Do the charges −1, −0.95 and 1.1 bind at masses 1, 1/2 and 0.1?

In the 3D continuum (ħ = 1), three particles with masses 1, 1/2 and 0.1 and charges −1, −0.95 and 1.1 have
H = p₁²/2 + p₂² + 5p₃² + 0.95/r₁₂ − 1.1/r₁₃ − 1.045/r₂₃.
E is the bottom of the spectrum at zero total momentum.

Final and intermediate bounds are rounded outwards (lower ones down, upper ones up), with their coefficients rounded in the safe direction. Percentages come from the printed numbers.

1. The threshold. The atom 13 has reduced mass 1/11 and energy −0.055 and the atom 23 has reduced mass 1/12 and energy −43681/960000, so binding means E < −0.055. Far away, particle 2 feels −0.095/r, which guarantees some binding but not how much.

2. One exponential. Any state's mean energy bounds E from above. Put r₁₂ = x + y, r₁₃ = x + z, r₂₃ = y + z, with volume r₁₂r₁₃r₂₃ dx dy dz. For the weight exp(−αx − βy − γz), let Π = αβγ. In units of 1/Π³, the overlap (the integral of 1) is 2(α + β + γ)(αβ + αγ + βγ) − 4Π, and the integral of 1/r₁₂ is 2α²β² + (α + β + γ)Π. By parts, ψ = e^(−F) has ⟨p²⟩ = ⟨∇²F⟩/2. Between two exponentials with exponents a, b and a′, b′ at a particle, its p² gives (a + b)(a′ + b′) − (ab′ + a′b)(1 − cos θ), with θ the angle there, and the integral of 1 − cos θ₁ is 4α²(β + γ). Take ψ = exp(−r₁₂/2 − 9r₁₃/2 − r₂₃/2).
ψ² has (α, β, γ) = (10, 2, 10), Π = 200 and overlap 2·22·140 − 4·200 = 5360. 1/r₁₂ gives 2·20² + 4400 = 5200, 1/r₁₃ gives 2·100² + 4400 = 24400 and 1/r₂₃ gives 2·20² + 4400 = 5200.
Then p₁² gives (1/2)·5200 + (9/2)·24400 = 112400, p₂² gives (1/2)·5200 + (1/2)·5200 = 5200 and p₃² gives (9/2)·24400 + (1/2)·5200 = 112400. The kinetic energy is (1/2)·112400 + 5200 + 5·112400 = 623400 and the net attraction is −0.95·5200 + 1.1·24400 + 1.045·5200 = 27334.
Multiplying the exponents by λ gives ⟨H⟩ ≤ 116.306λ² − 5.09962λ. At λ ≈ 0.02192, E ≤ −5.09962²/(4·116.306) ≤ −0.055900. That is 1.6% below −0.055.

3. Two exponentials. Take ψ = φ + 2χ/3, with φ = exp(−r₁₂ − 7r₁₃ − r₂₃) and χ = exp(−3r₁₃ − 7r₂₃).
φ² has (α, β, γ) = (16, 4, 16), Π = 1024 and overlap 2·36·384 − 4·1024 = 23552. 1/r₁₂ gives 2·64² + 36864 = 45056, 1/r₁₃ gives 2·256² + 36864 = 167936 and 1/r₂₃ gives 2·64² + 36864 = 45056.
Then p₁² gives 45056 + 7·167936 = 1220608, p₂² gives 45056 + 45056 = 90112 and p₃² gives 7·167936 + 45056 = 1220608. The kinetic energy is (1/2)·1220608 + 90112 + 5·1220608 = 6803456 and the net attraction is −0.95·45056 + 1.1·167936 + 1.045·45056 = 189009.92.
φχ has (α, β, γ) = (11, 9, 18), Π = 1782 and overlap 2·38·459 − 4·1782 = 27756. 1/r₁₂ gives 2·99² + 67716 = 87318, 1/r₁₃ gives 2·198² + 67716 = 146124 and 1/r₂₃ gives 2·162² + 67716 = 120204. The three 1 − cos θ give 13068, 9396 and 25920.
Then p₁² gives 24·27756 − 3·13068 = 626940, p₂² gives 14·27756 − 7·9396 = 322812 and p₃² gives 80·27756 − 52·25920 = 872640. The kinetic energy is (1/2)·626940 + 322812 + 5·872640 = 4999482 and the net attraction is −0.95·87318 + 1.1·146124 + 1.045·120204 = 203397.48.
χ² has (α, β, γ) = (6, 14, 20), Π = 1680 and overlap 2·40·484 − 4·1680 = 32000. 1/r₁₂ gives 2·84² + 67200 = 81312, 1/r₁₃ gives 2·120² + 67200 = 96000 and 1/r₂₃ gives 2·280² + 67200 = 224000.
Then p₁² gives 3·96000 = 288000, p₂² gives 7·224000 = 1568000 and p₃² gives 3·96000 + 7·224000 = 1856000. The kinetic energy is (1/2)·288000 + 1568000 + 5·1856000 = 10992000 and the net attraction is −0.95·81312 + 1.1·96000 + 1.045·224000 = 262433.6.
Relative to φ², the other two have the weights (4/3)·(512/891)³ ≈ 0.25299708 and (4/9)·(64/105)³ ≈ 0.10064437. The sums are about 33794.81 for the norm, 9174593 for the kinetic energy and 266881.4 for the attraction.
Multiplying the exponents by λ gives ⟨H⟩ ≤ 271.480λ² − 7.89711λ. At λ ≈ 0.01454, E ≤ −7.89711²/(4·271.480) ≤ −0.057429.

Result: E ≤ −0.057429. The system is bound by at least 0.057429 − 0.055 = 0.002429, or about 4.4% of the atom's binding energy. A large basis gives −0.060175 (uncertified), so the proof finds about 47% of the binding.
Step 3's state has ⟨1/r₁₂⟩ ≤ 0.0325, ⟨1/r₁₃⟩ ≈ 0.0923 and ⟨1/r₂₃⟩ ≈ 0.0422. So it stays below −0.055 while the coefficient of 1/r₁₂ is under 0.95 + 0.002429/0.0325 ≥ 1.024.

Second case. Three particles with masses 1, 1/2 and 0.1 and charges −1, −1.05 and 1.1 have
H = p₁²/2 + p₂² + 5p₃² + 1.05/r₁₂ − 1.1/r₁₃ − 1.155/r₂₃.

1. The threshold. The atom 13 has reduced mass 1/11 and energy −0.055 and the atom 23 has reduced mass 1/12 and energy −0.055584375, so binding means E < −0.055584375. Far away, particle 1 feels −1/(20r), which guarantees some binding but not how much.

2. One exponential. Take ψ = exp(−r₁₂/2 − 9r₁₃/2 − r₂₃).
ψ² has (α, β, γ) = (10, 3, 11), Π = 330 and overlap 2·24·173 − 4·330 = 6984. 1/r₁₂ gives 2·30² + 7920 = 9720, 1/r₁₃ gives 2·110² + 7920 = 32120 and 1/r₂₃ gives 2·33² + 7920 = 10098.
Then p₁² gives (1/2)·9720 + (9/2)·32120 = 149400, p₂² gives (1/2)·9720 + 10098 = 14958 and p₃² gives (9/2)·32120 + 10098 = 154638. The kinetic energy is (1/2)·149400 + 14958 + 5·154638 = 862848 and the net attraction is −1.05·9720 + 1.1·32120 + 1.155·10098 = 36789.19.
Multiplying the exponents by λ gives ⟨H⟩ ≤ 123.547λ² − 5.26763λ. At λ ≈ 0.02132, E ≤ −5.26763²/(4·123.547) ≤ −0.056148. That is 1.0% below −0.055584375.

3. Two exponentials. Take ψ = φ + 0.9χ, with φ = exp(−r₁₂ − 8r₁₃ − 2r₂₃) and χ = exp(−r₁₂ − 2r₁₃ − 8r₂₃).
φ² has (α, β, γ) = (18, 6, 20), Π = 2160 and overlap 2·44·588 − 4·2160 = 43104. 1/r₁₂ gives 2·108² + 95040 = 118368, 1/r₁₃ gives 2·360² + 95040 = 354240 and 1/r₂₃ gives 2·120² + 95040 = 123840.
Then p₁² gives 118368 + 8·354240 = 2952288, p₂² gives 118368 + 2·123840 = 366048 and p₃² gives 8·354240 + 2·123840 = 3081600. The kinetic energy is (1/2)·2952288 + 366048 + 5·3081600 = 17250192 and the net attraction is −1.05·118368 + 1.1·354240 + 1.155·123840 = 408412.8.
φχ has (α, β, γ) = (12, 12, 20), Π = 2880 and overlap 2·44·624 − 4·2880 = 43392. 1/r₁₂ gives 2·144² + 126720 = 168192, 1/r₁₃ gives 2·240² + 126720 = 241920 and 1/r₂₃ gives 2·240² + 126720 = 241920. The three 1 − cos θ give 18432, 18432 and 38400.
Then p₁² gives 27·43392 − 10·18432 = 987264, p₂² gives 27·43392 − 10·18432 = 987264 and p₃² gives 100·43392 − 68·38400 = 1728000. The kinetic energy is (1/2)·987264 + 987264 + 5·1728000 = 10120896 and the net attraction is −1.05·168192 + 1.1·241920 + 1.155·241920 = 368928.
χ² has (α, β, γ) = (6, 18, 20), Π = 2160 and overlap 2·44·588 − 4·2160 = 43104. 1/r₁₂ gives 2·108² + 95040 = 118368, 1/r₁₃ gives 2·120² + 95040 = 123840 and 1/r₂₃ gives 2·360² + 95040 = 354240.
Then p₁² gives 118368 + 2·123840 = 366048, p₂² gives 118368 + 8·354240 = 2952288 and p₃² gives 2·123840 + 8·354240 = 3081600. The kinetic energy is (1/2)·366048 + 2952288 + 5·3081600 = 18543312 and the net attraction is −1.05·118368 + 1.1·123840 + 1.155·354240 = 421084.8.
Relative to φ², the other two have the weights 1.8·(3/4)³ = 0.759375 and 0.81·1³ = 0.81. The sums are about 110969.04 for the norm, 39955830 for the kinetic energy and 1029646.2 for the attraction.
Multiplying the exponents by λ gives ⟨H⟩ ≤ 360.063λ² − 9.27867λ. At λ ≈ 0.01288, E ≤ −9.27867²/(4·360.063) ≤ −0.059776.

Result: E ≤ −0.059776. The system is bound by at least 0.059776 − 0.055584375 ≥ 0.004191, or about 7.5% of the atom's binding energy. A large basis gives −0.063356 (uncertified), so the proof finds about 54% of the binding.
Step 3's state has ⟨1/r₁₂⟩ ≤ 0.0398, ⟨1/r₁₃⟩ ≈ 0.0741 and ⟨1/r₂₃⟩ ≈ 0.0690. So it stays below −0.055584375 while the coefficient of 1/r₁₂ is under 1.05 + 0.004191/0.0398 ≥ 1.15.